Temple's inequality for a three-term power-law potential in four dimensions

(a) A particle in four dimensions has H = −∇² + V with V = r²/5 + r − 4/r (ħ²/2m = 1). E₀ is its lowest energy. Enclose E₀ from the mean and variance of H in simple states, with a proved bound on the next level.
(b) E₀ is its lowest energy with angular momentum ℓ = 2. The rest is as in (a).

Bounds are rounded outwards (lower ones down, upper ones up), ρ is rounded down, and energy variances are rounded up. Gaps and percentages come from the rounded numbers as printed.

(a) The ground state has no node, so work among radial states. Here ∇²ψ = ψ″ + 3ψ′/r, with weight r³.

Let E₁ be the next level in this sector. The Coulomb potential V₀ = −9/r has levels eₙ = −81/(2n + 3)². Since
  r(V − V₀ − 26/5) = r³/5 + r² − 26r/5 + 5 = (1/5)r(r − 2)² + (9/5)(r − 5/3)² ≥ 0
min–max gives E₁ ≥ −81/25 + 26/5 = 49/25.

If E₁ ≥ ρ, then (H − E₀)(H − ρ) ≥ 0, so a state of mean energy η < ρ and variance σ² gives Temple's bounds η − σ²/(ρ − η) ≤ E₀ ≤ η. Take ρ = 19/10.

For ψ = (1 + 4r/5 − r²/5)φ with φ = e^(−2r), Hψ = (−r⁴/25 − r³/25 + 9r²/5 − 21r/5 + 12/5 − 2/(5r))φ. Averaging over the normalized φ², ⟨rⁿ⁺¹⟩/⟨rⁿ⟩ = (n + 4)/4, so ⟨1/r²⟩ = 8/3, ⟨1/r⟩ = 4/3, ⟨r⟩ = 1, ⟨r²⟩ = 5/4, ⟨r³⟩ = 15/8, ⟨r⁴⟩ = 105/32, ⟨r⁵⟩ = 105/16, ⟨r⁶⟩ = 945/64, ⟨r⁷⟩ = 4725/128 and ⟨r⁸⟩ = 51975/512. Then
  ‖ψ‖² = ⟨r⁴/25 − 8r³/25 + 6r²/25 + 8r/5 + 1⟩ = 21/160 − 3/5 + 3/10 + 8/5 + 1 = 389/160
  (ψ, Hψ) = ⟨r⁶/125 − 3r⁵/125 − 54r⁴/125 + 56r³/25 − 51r²/25 − 11r/5 + 52/25 − 2/(5r)⟩ = 189/1600 − 63/400 − 567/400 + 21/5 − 51/20 − 11/5 + 52/25 − 8/15 = −2209/4800
  ‖Hψ‖² = ⟨r⁸/625 + 2r⁷/625 − 89r⁶/625 + 24r⁵/125 + 423r⁴/125 − 382r³/25 + 3289r²/125 − 108r/5 + 228/25 − 48/(25r) + 4/(25r²)⟩ = 2079/12800 + 189/1600 − 16821/8000 + 63/50 + 8883/800 − 573/20 + 3289/100 − 108/5 + 228/25 − 64/25 + 32/75 = 32321/192000
so η = (−2209/4800)/(389/160) = −2209/11670 and σ² = (32321/192000)/(389/160) − (2209/11670)² < 0.0335. Thus E₀ ≥ −2209/11670 − 0.0335/(19/10 + 2209/11670) > −0.2054.

So −0.2054 ≤ E₀ ≤ −0.1892, a gap of 0.51% of the kinetic energy (3.18). Numerically (uncertified) E₀ ≈ −0.19398. On the same scale the lower bound misses it by 0.36%, and the upper by 0.15%. By Eckart's inequality this state has a squared overlap of at least (ρ − η)/(ρ − E₀) ≥ (12191/5835)/(19/10 + 0.2054) ≥ 0.9923 with the true one.

(b) Writing ψ = r²Yf(r), with Y a spherical harmonic, makes f a radial function in 8 dimensions, with ∇²f = f″ + 7f′/r and weight r⁷.

The Coulomb potential V₀ = −14/r has levels eₙ = −196/(2n + 7)². Since
  r(V − V₀ − 23/3) = r³/5 + r² − 23r/3 + 10 = (1/5)r(r − 5/2)² + 2(r − 107/48)² + 71/1152 ≥ 0
min–max gives E₁ ≥ −196/81 + 23/3 = 425/81.

Take ρ = 131/25.

For f = (1 − r/6)φ with φ = r e^(−2r), (H − 4)f = (−r³/30 + r²/30 + 7r/3 − 11 + 50/(3r) − 7/r²)φ. Averaging over the normalized φ², ⟨rⁿ⁺¹⟩/⟨rⁿ⟩ = (n + 10)/4, so ⟨1/r⁴⟩ = 16/189, ⟨1/r³⟩ = 8/63, ⟨1/r²⟩ = 2/9, ⟨1/r⟩ = 4/9, ⟨r⟩ = 5/2, ⟨r²⟩ = 55/8, ⟨r³⟩ = 165/8, ⟨r⁴⟩ = 2145/32, ⟨r⁵⟩ = 15015/64 and ⟨r⁶⟩ = 225225/256. Then
  ‖f‖² = ⟨r²/36 − r/3 + 1⟩ = 55/288 − 5/6 + 1 = 103/288
  (f, (H − 4)f) = ⟨r⁴/180 − 7r³/180 − 16r²/45 + 25r/6 − 124/9 + 107/(6r) − 7/r²⟩ = 143/384 − 77/96 − 22/9 + 125/12 − 124/9 + 214/27 − 14/9 = 467/3456
  ‖(H − 4)f‖² = ⟨r⁶/900 − r⁵/450 − 139r⁴/900 + 8r³/9 + 18r²/5 − 2239r/45 + 8924/45 − 1198/(3r) + 3886/(9r²) − 700/(3r³) + 49/r⁴⟩ = 1001/1024 − 1001/1920 − 19877/1920 + 55/3 + 99/4 − 2239/18 + 8924/45 − 4792/27 + 7772/81 − 800/27 + 112/27 = 40141/414720
so η = 4 + (467/3456)/(103/288) = 5411/1236 and σ² = (40141/414720)/(103/288) − (467/1236)² < 0.128. Thus E₀ ≥ 5411/1236 − 0.128/(131/25 − 5411/1236) > 4.229.

So 4.229 ≤ E₀ ≤ 4.378, a gap of 4.8% of the kinetic energy (3.12). Numerically (uncertified) E₀ ≈ 4.3593. On the same scale the lower bound misses it by 4.2%, and the upper by 0.60%. By Eckart's inequality this state has a squared overlap of at least (ρ − η)/(ρ − E₀) ≥ (26641/30900)/(131/25 − 4.229) ≥ 0.85 with the true one.